Ground-state bootstrap of a circuit of four Josephson junctions on three islands

Superconducting islands 1, 2 and 3 and the ground, 0, are joined by the junctions 1–2, 1–3, 2–0 (area 0.5) and 2–3 (flux phase π). A junction of the default area, 1, has capacitance C and Josephson energy 0.5, in units of e²/2C. A further capacitance 2C joins 3–0. H = 4nᵀc⁻¹n + V, where c is the capacitance matrix in units of C, nⱼ = −i ∂/∂φⱼ counts Cooper pairs, with no cut-off, and
  V = −0.25 cos φ₂ − 0.5 cos(φ₁ − φ₃) − 0.5 cos(φ₁ − φ₂) + 0.5 cos(φ₂ − φ₃).
Bound the ground energy E₀ on both sides.

Bounds, including derived ones, are rounded outwards (lower ones down, upper ones up). Gaps and growth factors come from the printed numbers.

Here c = [2, −1, −1; −1, 2.5, −1; −1, −1, 4], so the charging energy is (72n₁² + 80n₁n₂ + 56n₁n₃ + 56n₂² + 48n₂n₃ + 32n₃²)/19. The ground state is invariant under (φ₁, φ₂, φ₃) → (−φ₁, −φ₂, −φ₃). For an angle θ, write i[H, θ] = 2κm with [θ, m] = i, and V′ = i[m, V]. The stationarity of m sin tθ is the recursion 2κt⟨m cos tθ m⟩ = ⟨V′ sin tθ⟩ − ½κt³⟨cos tθ⟩. For instance, at t = 1:
  θ = φ₁ − φ₃: κ = 48/19, m = (11n₁ + 4n₂ − n₃)/12, V′ = (2 sin φ₂ + 12 sin(φ₁ − φ₃) + 7 sin(φ₁ − φ₂) − 5 sin(φ₂ − φ₃))/24
    ⟨m cos θ m⟩ = (228 − 1152⟨cos(φ₁ − φ₃)⟩ − 95⟨cos(φ₁ − φ₂)⟩ + 133⟨cos(φ₂ − φ₃)⟩ − 38⟨cos(φ₁ + φ₂ − φ₃)⟩ + 38⟨cos(φ₁ − φ₂ − φ₃)⟩ − 228⟨cos(2φ₁ − 2φ₃)⟩ − 133⟨cos(2φ₁ − φ₂ − φ₃)⟩ + 95⟨cos(φ₁ + φ₂ − 2φ₃)⟩)/4608
  θ = φ₁ − φ₂: κ = 48/19, m = (8n₁ − 4n₂ + n₃)/12, V′ = (−2 sin φ₂ + 7 sin(φ₁ − φ₃) + 12 sin(φ₁ − φ₂) + 5 sin(φ₂ − φ₃))/24
    ⟨m cos θ m⟩ = (228 + 38⟨cos φ₁⟩ − 95⟨cos(φ₁ − φ₃)⟩ − 1152⟨cos(φ₁ − φ₂)⟩ + 133⟨cos(φ₂ − φ₃)⟩ − 38⟨cos(φ₁ − 2φ₂)⟩ − 133⟨cos(2φ₁ − φ₂ − φ₃)⟩ − 228⟨cos(2φ₁ − 2φ₂)⟩ + 95⟨cos(φ₁ − 2φ₂ + φ₃)⟩)/4608

For a real periodic F, H is the local energy ε = (H exp F)/exp F plus a positive form in the operators ∂ⱼ − ∂ⱼF. Take
  F = 0.08 cos φ₂ + 0.15 cos(φ₁ − φ₃) + 0.15 cos(φ₁ − φ₂) − 0.18 cos(φ₂ − φ₃)
  ∂₁F = −0.15 sin(φ₁ − φ₃) − 0.15 sin(φ₁ − φ₂)
  ∂₂F = −0.08 sin φ₂ + 0.15 sin(φ₁ − φ₂) + 0.18 sin(φ₂ − φ₃)
  ∂₃F = 0.15 sin(φ₁ − φ₃) − 0.18 sin(φ₂ − φ₃)
  ε = (−4768 − 480 cos φ₁ − 675 cos φ₂ + 1152 cos φ₃ − 4400 cos(φ₁ − φ₃) − 4400 cos(φ₁ − φ₂) + 448 cos 2φ₂ + 4175 cos(φ₂ − φ₃) + 480 cos(φ₁ + φ₂ − φ₃) − 480 cos(φ₁ − φ₂ − φ₃) + 480 cos(φ₁ − 2φ₂) − 1152 cos(2φ₂ − φ₃) + 1350 cos(2φ₁ − 2φ₃) + 1575 cos(2φ₁ − φ₂ − φ₃) + 1350 cos(2φ₁ − 2φ₂) − 1350 cos(φ₁ + φ₂ − 2φ₃) − 1350 cos(φ₁ − 2φ₂ + φ₃) + 1620 cos(2φ₂ − 2φ₃))/47500
A sum of squares proves ε ≥ −0.25, so E₀ ≥ −0.25.

At level L, an operator O combines products of up to L of V's exponentials, and of up to L − 1 with one nⱼ. Every state has ⟨O†O⟩ ≥ 0, and the ground state is stationary and has ⟨O†[H, O]⟩ ≥ 0 too. The least and greatest ⟨H⟩ that they allow bound E₀, by exactly checked semidefinite duals. The gap is from the lower bound to the best trial energy, relative to the energy gained from V, −E₀ ≈ 0.138.

L | operators | lower, from ⟨O†O⟩ alone | lower | upper | gap | seconds
1 | 12 | −0.235 | −0.163 | none | 0.18 | 0.09
2 | 62 | −0.13873 | −0.137824 | 2.843 | 3.3×10⁻⁴ | 7

Trial states give E₀ ≤ −0.011 (a product state) and E₀ ≤ −0.137779 (all |nⱼ| ≤ 9). The bootstrap's upper bound can't pass about 0.69, the ground energy with n shifted by (0.5, 0, 0), whose commutators are the same. With constraints left out at level 2:

restriction | lower | distance from the best trial energy grows by
no exponential multiplies an nⱼ | −0.1399 | ×47
only multiples of one term's angle | −0.13812 | ×7.6
no product of two exponentials | −0.1396 | ×40
no new operator uses φ₁ − φ₃ | −0.1397 | ×43
no new operator uses φ₂ − φ₃ | −0.1403 | ×56

The constraints bound other means too. The last two columns are uncertified.

mean of | certified at level 2, with ⟨H⟩ ≤ the trial energy | an optimum of ⟨O†O⟩ ≥ 0 at level 1 | product state
cos(φ₁ − φ₂) | [0.1376, 0.1400] | 0.20 | 0.00078
cos(φ₁ − φ₃) | [0.1376, 0.1400] | 0.20 | −0.00021
cos φ₂ | [0.0859, 0.0874] | 0.21 | 0.090
cos(φ₂ − φ₃) | [−0.1773, −0.1741] | −0.26 | −0.0022
n₁² | [0.02405, 0.02462] | 0.032 | 0 within 10⁻⁴
n₁n₂ | [−0.01236, −0.01196] | −0.016 | 0 within 10⁻⁴
n₃² | [0.03021, 0.03088] | 0.045 | 0.00029

O = −0.5 sin(φ₁ − φ₃) + 0.5 sin(φ₁ − φ₂) − sin(φ₂ − φ₃) has zero mean, ⟨O[H, O]⟩ ≤ 1.882 and ⟨O²⟩ ≥ 0.953, so E₁ − E₀ ≤ 1.975 (diagonalization gives 1.643). With a flux phase of 0 on junction 2–3 instead, level 2 and a trial state put E₀ in [−0.19751, −0.19737], lower by at least 0.0595. Second-order perturbation theory gives −0.1689, which is provably too low.